Which solvable potential comes closest to a string-breaking potential for charmonium?

In the continuum in three dimensions, H = −0.625∇² + V(r), in GeV and GeV⁻¹, for two quarks of mass 1.6, with V(r) = −0.5/r + 2(1 − e^(−0.1r)). With n radial nodes, bound the levels (n = 0, ℓ = 0), (n = 0, ℓ = 1), (n = 0, ℓ = 2) and (n = 1, ℓ = 1) by pointwise comparison with solvable potentials. Errors, in brackets, are relative to the binding energy below V(∞) = 2.

Bounds are rounded outwards (lower ones down, upper ones up). Errors and the gap come from the printed numbers.

Let U be V plus the centrifugal term. If U − W ≥ c everywhere, min–max puts each level above c plus W's level, and U − W ≤ c puts it below. Each c is proved in interval arithmetic, for rounded parameters. Only some of the forms tried are listed. On each side the last is the best, leaving aside any that barely improves on a simpler one. Errors are measured from the middle of the node count's interval.

For n = 0, ℓ = 0, U = −0.5/r + 2(1 − e^(−0.1r)), and a validated node count gives 0.3154 < E < 0.3155.
- The Coulomb form, W = 0.625[s(s − 1)/r² − b/r], has the level 0.625[−b²/(2n + 2s)²]. With s = 1 and b = 1.38: W = −0.8625/r and U − W ≥ 0.5199, tightest at r ≈ 1.4. Adding 0.625[−(1.38/2)²] ≈ −0.2976 gives E ≥ 0.222 (5.5%).
- The Pöschl–Teller form, W = 0.625[α²s(s − 1)/sinh²(αr) − α²b(b + 1) sech²(αr)], has the level 0.625[−α²(b − s − 2n)²] if b > s + 2n. With α = 0.6, s = 0.77 and b = 1.65: W = −0.0398475/sinh²(0.6r) − 0.9838125 sech²(0.6r) and U − W ≥ 0.4252, tightest at r ≈ 0.46 and 2.3. Adding 0.625[−(0.6·0.88)²] ≈ −0.17424 gives E ≥ 0.250 (3.9%).
- From below, the search found no gain from moving s away from 1 in the Coulomb form.
- The oscillator form, W = 0.625[s(s − 1)/r² + b²r²], has the level 0.625[b(4n + 2s + 1)]. With s = 1 and b = 0.308: W = 0.05929r² and U − W ≤ −0.119, tightest at r ≈ 2.2. Adding 0.625[0.308·3] ≈ 0.578 gives E ≤ 0.46 (8.6%).
- Pöschl–Teller, with α = 0.2, s = 1 and b = 8.91: W = −2.2074525 sech²(0.2r) and U − W ≤ 2.002, tightest at r ≈ 2.0 and ∞. Adding 0.625[−(0.2·7.91)²] ≈ −1.564 gives E ≤ 0.44 (7.4%).
- The trigonometric Rosen–Morse form, W = 0.625[s(s − 1)α²/sin²(αr) − bα cot(αr)], has the level 0.625[−b²/(2n + 2s)² + α²(n + s)²] inside a wall at π/α. With α = 0.54, s = 1.1 and b = 1.22: W = 0.0200475/sin²(0.54r) − 0.41175 cot(0.54r) and U − W ≤ 0.3145, tightest at r ≈ 0.63 and 2.7. Adding 0.625[0.594² − (1.22/2.2)²] ≈ 0.0283 gives E ≤ 0.343 (1.6%).
- From above, the search found no gain from moving s away from 1 in the oscillator form.
The gap is 5.5%. This is how far the two best curves lie from U:
r | 0.43 | 0.96 | 1.8 | 2.9 | 4.3
probability inside r | 2% | 15% | 50% | 85% | 98%
Pöschl–Teller, below | 0.003 | 0.063 | 0.015 | 0.025 | 0.181
trigonometric Rosen–Morse, above | 0.030 | 0.012 | 0.011 | 0.002 | 0.154

For n = 0, ℓ = 1, U = −0.5/r + 2(1 − e^(−0.1r)) + 1.25/r², and a validated node count gives 0.69963 < E < 0.69964.
- Coulomb, with s = 2 and b = 2.8: W = 1.25/r² − 1.75/r and U − W ≥ 0.9345, tightest at r ≈ 2.9. Adding 0.625[−(2.8/4)²] ≈ −0.3063 gives E ≥ 0.628 (5.5%).
- Pöschl–Teller, with α = 0.23, s = 1.7 and b = 4.9: W = 0.039344375/sinh²(0.23r) − 0.955836875 sech²(0.23r) and U − W ≥ 1.0291, tightest at r ≈ 1.8 and 4.2. Adding 0.625[−(0.23·3.2)²] ≈ −0.33856 gives E ≥ 0.6905 (0.70%).
- Oscillator, with s = 2 and b = 0.203: W = 1.25/r² + 0.025755625r² and U − W ≤ 0.1323, tightest at r ≈ 3.5. Adding 0.625[0.203·5] ≈ 0.6344 gives E ≤ 0.767 (5.2%).
- Pöschl–Teller, with α = 0.14, s = 2 and b = 12.2: W = 0.0245/sinh²(0.14r) − 1.97274 sech²(0.14r) and U − W ≤ 2.0237, tightest at r ≈ 3.2. Adding 0.625[−(0.14·10.2)²] ≈ −1.2745 gives E ≤ 0.750 (3.9%).
- Trigonometric Rosen–Morse, with α = 0.28, s = 2.41 and b = 2.94: W = 0.1665069/sin²(0.28r) − 0.5145 cot(0.28r) and U − W ≤ 0.65698, tightest at r ≈ 1.8 and 4.4. Adding 0.625[0.6748² − (2.94/4.82)²] ≈ 0.05207 gives E ≤ 0.7091 (0.73%).

For n = 0, ℓ = 2, U = −0.5/r + 2(1 − e^(−0.1r)) + 3.75/r², and a validated node count gives 0.94103 < E < 0.94104.
- Coulomb, with s = 3 and b = 4.36: W = 3.75/r² − 2.725/r and U − W ≥ 1.2153, tightest at r ≈ 4.1. Adding 0.625[−(4.36/6)²] ≈ −0.3300 gives E ≥ 0.885 (5.3%).
- Pöschl–Teller, with α = 0.16, s = 2.61 and b = 7.6: W = 0.0672336/sinh²(0.16r) − 1.04576 sech²(0.16r) and U − W ≥ 1.33541, tightest at r ≈ 3.0 and 5.8. Adding 0.625[−(0.16·4.99)²] ≈ −0.39840 gives E ≥ 0.9370 (0.38%).
- Oscillator, with s = 3 and b = 0.159: W = 3.75/r² + 0.015800625r² and U − W ≤ 0.2946, tightest at r ≈ 4.7. Adding 0.625[0.159·7] ≈ 0.6956 gives E ≤ 0.991 (4.7%).
- Pöschl–Teller, with α = 0.12, s = 3 and b = 13.7: W = 0.054/sinh²(0.12r) − 1.81251 sech²(0.12r) and U − W ≤ 2.0042, tightest at r ≈ 4.2. Adding 0.625[−(0.12·10.7)²] ≈ −1.0304 gives E ≤ 0.974 (3.1%).
- Trigonometric Rosen–Morse, with α = 0.2, s = 3.65 and b = 4.74: W = 0.2418125/sin²(0.2r) − 0.5925 cot(0.2r) and U − W ≤ 0.87629, tightest at r ≈ 2.8 and 5.4. Adding 0.625[0.73² − (4.74/7.3)²] ≈ 0.06956 gives E ≤ 0.9459 (0.46%).

For n = 1, ℓ = 1, U = −0.5/r + 2(1 − e^(−0.1r)) + 1.25/r², and a validated node count gives 1.0497 < E < 1.0498.
- Coulomb, with s = 2 and b = 4.41: W = 1.25/r² − 2.75625/r and U − W ≥ 1.2229, tightest at r ≈ 4.1. Adding 0.625[−(4.41/6)²] ≈ −0.3376 gives E ≥ 0.885 (17%).
- Pöschl–Teller, with α = 0.17, s = 1.65 and b = 7.63: W = 0.01937203125/sinh²(0.17r) − 1.18935963125 sech²(0.17r) and U − W ≥ 1.3207, tightest at r ≈ 1.7 and 6.9. Adding 0.625[−(0.17·3.98)²] ≈ −0.2861 gives E ≥ 1.034 (1.7%).
- Oscillator, with s = 2 and b = 0.132: W = 1.25/r² + 0.01089r² and U − W ≤ 0.4277, tightest at r ≈ 5.8. Adding 0.625[0.132·9] ≈ 0.7425 gives E ≤ 1.171 (13%).
- Pöschl–Teller, with α = 0.1, s = 2 and b = 15.8: W = 0.0125/sinh²(0.1r) − 1.659 sech²(0.1r) and U − W ≤ 2.0038, tightest at r ≈ 5.8 and ∞. Adding 0.625[−(0.1·11.8)²] ≈ −0.8703 gives E ≤ 1.134 (8.9%).
- Trigonometric Rosen–Morse, with α = 0.21, s = 2.61 and b = 3.96: W = 0.11582038125/sin²(0.21r) − 0.51975 cot(0.21r) and U − W ≤ 0.8968, tightest at r ≈ 1.7 and 6.8. Adding 0.625[0.7581² − (3.96/7.22)²] ≈ 0.1712 gives E ≤ 1.068 (1.9%).

By these comparisons, the step from (n = 0, ℓ = 2) up to (n = 1, ℓ = 1) is between 0.088 and 0.131, which proves their order.